A sum of squares for the XXZ model on an open chain of three sites

Each site has a spin ½ with Pauli matrices X, Y, Z, and a string is a product of these. Enclose the lowest eigenvalue E₀ of
  (a) H = 2X₁X₂ + 2Y₁Y₂ + 2X₂X₃ + 2Y₂Y₃ + Z₁Z₂ + Z₂Z₃
  (b) H = −2X₁X₂ − 2Y₁Y₂ − 4X₂X₃ − 4Y₂Y₃ + 3Z₁Z₂ − Z₂Z₃

Bounds are rounded outwards (lower ones down, upper ones up). Unless stated otherwise, percentages come from the rounded numbers as printed.

(a) Giving each term its own lowest eigenvalue, E₀ ≥ −10. The aim is to write the energy as a constant plus squares A†A, whose means cannot be negative. H is unchanged by the site permutation (1 3). Average the ground state over the group that this generates, and write ≃ between operators that then have equal means. Then H ≃ 4X₁X₂ + 4Y₁Y₂ + 2Z₁Z₂. In A†A, two strings with real coefficients leave a cross term only if they commute, and a relative factor i reverses that. Take
  A₁ = 2X₁X₂ − 8Y₁Y₂ + 4Z₁Z₂ − 5Y₁Y₃
    A₁² = 109 + 32Z₁Z₂ − 16Y₁Y₂ + 64X₁X₂ + 80Y₂Y₃ ≃ 109 + 32Z₁Z₂ + 64Y₁Y₂ + 64X₁X₂
Let W = A₁², and compare it with the energy term by term:
operator | coefficient in W | in 16H
X₁X₂ | 64 | 64
Y₁Y₂ | 64 | 64
Z₁Z₂ | 32 | 32
1 | 109 | 0
So 16H ≃ W − 109. As ⟨W⟩ ≥ 0, E₀ ≥ −109/16 = −6.8125.

For an upper bound, take the state (unnormalized, with Z = 1 on ↑):
  3|↑↓↓⟩ − 5|↓↑↓⟩ + 3|↓↓↑⟩ on sites 1, 2 and 3, with ⟨X₁X₂⟩ = ⟨Y₁Y₂⟩ = ⟨X₂X₃⟩ = ⟨Y₂Y₃⟩ = −30/43, ⟨Z₁Z₂⟩ = ⟨Z₂Z₃⟩ = −25/43
This gives ⟨H⟩ = 2·(−30/43) + 2·(−30/43) + 2·(−30/43) + 2·(−30/43) − 25/43 − 25/43 = −290/43 ≤ −6.7441.

Hence −6.8125 ≤ E₀ ≤ −6.7441, a gap of 1.0% of the trial energy's depth below the spectrum's mean (at 0). Numerically (uncertified) E₀ ≈ −6.7446, so the lower bound has over 99% of the slack.

(b) Term by term, E₀ ≥ −16. Take
  A₁ = 4 + 8Z₁Z₂ − 3iZ₁Y₂X₃ + iX₁Y₂Z₃ + 6iZ₁X₂Y₃ + 3Y₁Y₃
    A₁†A₁ = 135 + 64Z₁Z₂ + 18Y₁Y₃ − 48X₂X₃ − 96Y₂Y₃ − 36Z₂Z₃ − 36X₁X₂
  A₂ = 10Y₁ − 9Y₂ − 4Y₃ + iZ₁X₂ − 8iZ₂X₃
    A₂†A₂ = 262 − 180Y₁Y₂ − 80Y₁Y₃ − 20X₁X₂ + 72Y₂Y₃ − 18Z₁Z₂ − 144X₂X₃ + 64Z₂Z₃
Let W = 9A₁†A₁ + 2A₂†A₂:
operator | in W | in 180H
X₁X₂ | 9·(−36) + 2·(−20) = −364 | −360
Y₁Y₂ | 2·(−180) = −360 | −360
X₂X₃ | 9·(−48) + 2·(−144) = −720 | −720
Y₂Y₃ | 9·(−96) + 2·72 = −720 | −720
Z₁Z₂ | 9·64 + 2·(−18) = 540 | 540
Z₂Z₃ | 9·(−36) + 2·64 = −196 | −180
Y₁Y₃ | 9·18 + 2·(−80) = 2 | 0
1 | 9·135 + 2·262 = 1739 | 0
So 180H = W − 1739 + 4X₁X₂ + 16Z₂Z₃ − 2Y₁Y₃. As ⟨W⟩ ≥ 0 and no string's mean exceeds 1 in size, E₀ ≥ (−1739 − 4 − 16 − 2)/180 = −587/60 ≥ −9.7834.

For an upper bound, take the state:
  4|↑↑↓⟩ + 7|↑↓↑⟩ − 2|↑↓↓⟩ + 5|↓↑↑⟩ − 3|↓↑↓⟩ − 2|↓↓↑⟩ on sites 1, 2 and 3, with ⟨X₁X₂⟩ = ⟨Y₁Y₂⟩ = 82/107, ⟨Z₁Z₂⟩ = −67/107, ⟨X₂X₃⟩ = ⟨Y₂Y₃⟩ = 68/107, ⟨Z₂Z₃⟩ = −49/107
This gives ⟨H⟩ = −2·(82/107) − 2·(82/107) − 4·(68/107) − 4·(68/107) + 3·(−67/107) + 49/107 = −1024/107 ≤ −9.5700.

Hence −9.7834 ≤ E₀ ≤ −9.5700, a gap of 2.2% of the trial energy's depth below the spectrum's mean (at 0). Numerically E₀ ≈ −9.5801, so the lower bound has 95% of the slack. Of the unrounded lower bound's slack in the ground state, in shares rounded to add up, the squares in turn hold 6%, 47%, and the leftover terms 47%.